An infinite doubly bridged ribbon of SrBr₂, with a cell of 8 bohr and model ions

The chain runs along x with period a = 8 bohr, and each cell holds Sr at (0, 0, 0) and Br at ±(1/2, 3.85, 0), given as (x/a, y, z) with y and z in bohr. The atoms are clamped model ions, with Z = 2, r_c = 1.95 for Sr, and Z = 7, r_c = 0.8 for Br. They repel as point charges, and attract an electron by −Z[erf(2r/r_c + 2) + erf(2r/r_c − 2)]/2r. Electrons, N = 16 per cell, move in all of three-dimensional space with kinetic energy p²/2 and repulsion 1/r (atomic units). Bound the ground-state energy per cell, e, in the limit of long periodic supercells.

Bounds are rounded outwards (lower ones down, upper ones up). Gaps and percentages come from the printed numbers.

From below. Replace the repulsion by erf(r/s)/r with s = 1.8, which is smaller and has a positive Fourier transform. Its energy then lies above its tangent at any reference charge (Onsager). Neutralize each ion by Gaussian clouds ∝ exp(−r²/w²), with the charges Sr 2 (w = 3.9); Br 7 (w = 1.5). The electrons become independent, and a cloud of charge q adds q erf(r/√(w² + s²))/r to its ion's potential, which makes it short-ranged:

r | 0.5 | 1 | 2 | 3 | 5
Sr | 0.45 | 0.35 | −0.039 | −0.17 | −0.040
Br | 1.3 | −2.1 | −0.80 | −0.16 | −0.0036

The constants per cell are −N/(s√π) = −5.015 for the electrons' self-energy, −20.263 for the clouds', and 0.879 from the leftover repulsions Σqq′ erfc(d/√(w² + w′² + s²))/d between sites at distance d. They come from these pairs, at unrounded d:

pair | d | number per cell | energy
Sr–Br | 5.552 | 4 | 0.851
Sr–Sr | 8.000 | 1 | 0.026
others | – | – | 0.002

Neumann walls can only lower the levels, so cut space at a centred tube of cross-section 17 × 10. Outside it the potential exceeds −0.050, so nothing there lies below the Fermi level, −0.364. Each screened ion's potential is negative from the walls on, so adding its mirror images lowers the potential inside and makes it periodic. Those bands are certified with 4544 cosine and plane waves, where a Schur complement for the others costs 0.021, and on 16 k-points, where concavity in k costs 0.0048. With both allowances they sum to at least −8.197, and the occupied ones, with all but the farthest waves' part of that complement, are:

band | parity | near k = 0 | sampled range | electrons | energy
1 | even in y, even in z | −0.918 | −0.918 to −0.917 | 2 | −1.835
2 | odd in y, even in z | −0.917 | −0.917 to −0.916 | 2 | −1.833
3 | even in y, even in z | −0.390 | −0.392 to −0.388 | 2 | −0.780
4 | odd in y, even in z | −0.375 | −0.390 to −0.375 | 2 | −0.764
5 | even in y, even in z | −0.376 | −0.388 to −0.376 | 2 | −0.766
6 | odd in y, even in z | −0.374 | −0.375 to −0.373 | 2 | −0.747
7 | even in y, odd in z | −0.369 | −0.369 to −0.366 | 2 | −0.735
8 | odd in y, odd in z | −0.366 | −0.366 to −0.364 | 2 | −0.730
The energies total −8.190. Concavity, the farthest waves and rounding take off another 0.007.

From above. Take Bloch orbitals that vanish on the walls (3979 waves, periodic parts frozen around each of 6 k-points). Confining the electric field to the tube can only raise its energy (Thomson), which bounds the electrostatics by an Ewald sum over mirror images, whose cores only repel. The freezing damps exchange at separation r by no more than a factor 1 − (r/26)², and what lies beyond is negative and dropped.

trial state | kinetic | ions and Hartree ≤ | exchange ≤ | e ≤ | time
unpolarized | 9.000 | −30.993 | −5.184 | −27.17 | 5 s

The lower bound depends on the clouds as follows, each with its own s. The sums list the three constants in the order above, and gaps are relative to the trial state's exchange energy.

clouds | s | constants + bands | e ≥ | gap to −27.17, over 5.184 | time
points (w = 0) | 2.3 | −3.925 − 25.021 + 0.006 − 6.671 | −35.62 | 163% | 4 s
Sr 2 (w = 3.9); Br 7 (w = 1.5) | 1.8 | −5.015 − 20.263 + 0.879 − 8.197 | −32.60 | 105% | 4 s

At fixed clouds, s trades two losses, measured here in the best trial state: the dropped repulsion erfc(r/s)/r, mirror images included, and the energy of the density's fluctuations about its mean.

s | dropped repulsion | fluctuations | constants + bands | e ≥
0.81 | 0.723 | 6.55 | −11.144 − 24.754 + 0.678 − 1.434 | −36.66
1.3 | 1.82 | 2.95 | −6.944 − 22.621 + 0.757 − 3.471 | −32.28
1.8 | 3.30 | 1.58 | −5.015 − 20.263 + 0.879 − 8.197 | −32.60
2.2 | 4.59 | 1.04 | −4.103 − 18.472 + 1.006 − 12.305 | −33.88
2.7 | 6.21 | 0.668 | −3.343 − 16.470 + 1.211 − 17.161 | −35.77

The walls can also be moved in. The spreads are the electrons' uncertified rms y and z.

tube | potential outside ≥ | e ≥ (Neumann) | spread | e ≤ (Dirichlet) | spread
13 × 6 | −0.56 | −34.91 | some at the floor | −26.10 | 3.79, 1.08
15 × 8 | −0.16 | −32.70 | 3.95, 1.16 | −27.01 | 3.87, 1.21
17 × 10 | −0.050 | −32.60 | 3.93, 1.13 | −27.17 | 3.91, 1.28

So −32.28 ≤ e ≤ −27.17, a gap of 0.319 per electron. Per cell it is 99% of the trial exchange energy and 19% of the upper bound's size. Narrowing the tube to 13 × 6 costs 2.31 below and 1.07 above, and there the proved floor outside, which is not sharp, limits the Fermi level. The scan improves on the first choice, s = 1.8. At s = 1.3 the two losses make up 35.6% and 57.7% of the gap, and the band sum's allowances, 0.018 there, 0.4%, which leaves 6.3% for the rest.